The ground-state spin of Fe₇ as a 7-site fragment of the face-centred cubic lattice

All 7 sites are Fe³⁺ (s = 5/2). H = Σ J Sᵢ·Sⱼ over 10 bonds (model values, cm⁻¹):
J = 50 on 2–3, 4–6, 4–7, 5–6, 5–7, 6–7
J = 10 on 1–2, 3–4, 3–5, 4–5
Without diagonalizing, which total spin from 1/2 to 35/2 has the least energy E(S)? M is the total Sᶻ.

Bounds are rounded outwards (lower ones down, upper ones up). Differences and the percentage come from the printed bounds.

Lieb–Mattis fails on the loop 3–4–5–3, with its 3 antiferromagnetic bonds. A best collinear state turns 2, 4, 5 down and frustrates 4–5, 6–7, for an energy −2125 + 2×375 = −1375 and |M| = 5/2.

S(A) sums the spins on the sites A, and a ⊗ b → c gives the sizes of two spins and of their sum. In a coupled state Sᵢ acts as gᵢS(A) (projection theorem), with g = 1 at first. Joining A to B adds the energy K times the product S(A)·S(B), where K = Σ J gᵢgⱼ over the bonds between them:
  Align S(4,5) to 5: g = 1/2, inner bonds 10×6.25 = 62.5.
  S₆ with S₇, 5/2 ⊗ 5/2 → 4: product (20 − 8.75 − 8.75)/2 = 1.25, K = 50, energy 62.5; g scales by 1/2 and 1/2.
  S(4,5) with S(6,7), 5 ⊗ 4 → 1: product (2 − 30 − 20)/2 = −24, K = 4×50×(1/2)×(1/2) = 50, energy −1200; g scales by (30 − 24)/2 = 3 and −2.
  S₂ with S(4,5,6,7), 5/2 ⊗ 1 → 7/2: product (15.75 − 8.75 − 2)/2 = 2.5, K = 0, energy 0; g scales by (8.75 + 2.5)/15.75 = 5/7 and 2/7.
  S(2,4,5,6,7) with S₃, 7/2 ⊗ 5/2 → 1: product (2 − 15.75 − 8.75)/2 = −11.25, K = 50×(5/7) + 2×10×(3/7) = 310/7, energy −6975/14; g scales by (15.75 − 11.25)/2 = 9/4 and −5/4.
  S₁ with S(2…7), 5/2 ⊗ 1 → 3/2: product (3.75 − 8.75 − 2)/2 = −3.5, K = 10×(45/28) = 225/14, energy −56.25.
So min E ≤ 2×62.5 − 1200 − 6975/14 − 56.25 = −45625/28, with S = 3/2. A matrix-product state certifies E(5/2) ≤ −1667.7. Any sector with a lower bound above that is out.

Split H − 65M into solvable pieces, whose minima add up to a lower bound. M′ is a piece's own M:
  30 S₂·S₃ − 30M′ is least at 5/2 ⊗ 5/2 → 0: 30×(−8.75) − 30×0 = −262.5
  −40 S₄·S₅ is least at 5/2 ⊗ 5/2 → 5: 40×(−6.25) = −250
  10 S₂·S(1,3) − 35M′ is least at 5/2 ⊗ 5 → 5/2: 10×(−15) − 35×(5/2) = −237.5
  10 S₃·S(2,4,5) is least at 5/2 ⊗ 15/2 → 5: 10×(−21.25) = −212.5
  25 S(4,5,6,7)² − 65M′ is least at spin 1: 25×2 − 65×1 = −15
Bonds in several pieces get their full J: 30 + 2×10 = 50 on 2–3; 50 − 40 = 10 on 4–5. The pieces' fields total 35 on 1; 35 + 30 = 65 on 2, 3; 65 on 4, 5, 6, 7. The field missing on single spins costs at most 30×(5/2) = 75. Subtract the squares' s(s+1) terms, 875. The sum is −262.5 − 250 − 237.5 − 212.5 − 15 − 75 − 875 = −1927.5, so at M = S, E(S) ≥ −1927.5 + 65S. That reaches −1667.7 at S ≈ 4.00, and excludes S ≥ 9/2.

A moment bound minimizes ⟨H⟩ requiring only ⟨O†O⟩ ≥ 0 for spin polynomials O of a given degree (at degree 3, scalars and vectors on connected sites), and that S² acts as S(S+1) in the moments used. Optimality adds two facts about a sector's lowest state: ⟨[H, Sᵢ·Sⱼ×Sₖ]⟩ = 0, and ⟨[O, [H, O]]⟩ ≥ 0 for O = Σ c Sᵢ·Sⱼ. Certified bounds on E(S) (costs are for S = 5/2), with a dash where one wasn't run:
S | multiplets | degree 1 (12 moments, <0.1 s) ≥ | degree 2 (111, <0.1 s) ≥ | + optimality (111, <0.1 s) ≥ | + degree 3 (318, 0.2 s) ≥ | trial ≤
1/2 | 1050 | −1829.0 | −1584.7 | – | – | –
3/2 | 1974 | −1899.0 | −1647.1 | −1646.3 | −1644.5 | −1644.3
5/2 | 2666 | −1925.1 | −1672.2 | −1670.9 | −1668.1 | −1667.7
7/2 | 3060 | −1874.4 | −1621.0 | −1620.3 | −1615.0 | −1613.4
The spins not listed are already excluded.

Degree 1 removes none; degree 2 removes S = 1/2, 3/2 and 7/2. E(5/2) is enclosed to 0.4 cm⁻¹ (0.024% of 1667.7). So the ground state has S = 5/2, as the collinear state suggests. The lowest level of another spin lies between −1644.5 + 1667.7 = 23.2 and −1644.3 + 1668.1 = 23.8 cm⁻¹ higher.

Uncertified mean ⟨Sᶻᵢ⟩ at M = S = 5/2 in the last relaxation (trial state in brackets): 2.34 (2.34) on {1}, −1.55 (−1.55) on {2}, 1.59 (1.59) on {3}, −1.27 (−1.28) on {4,5}, 1.33 (1.34) on {6,7}.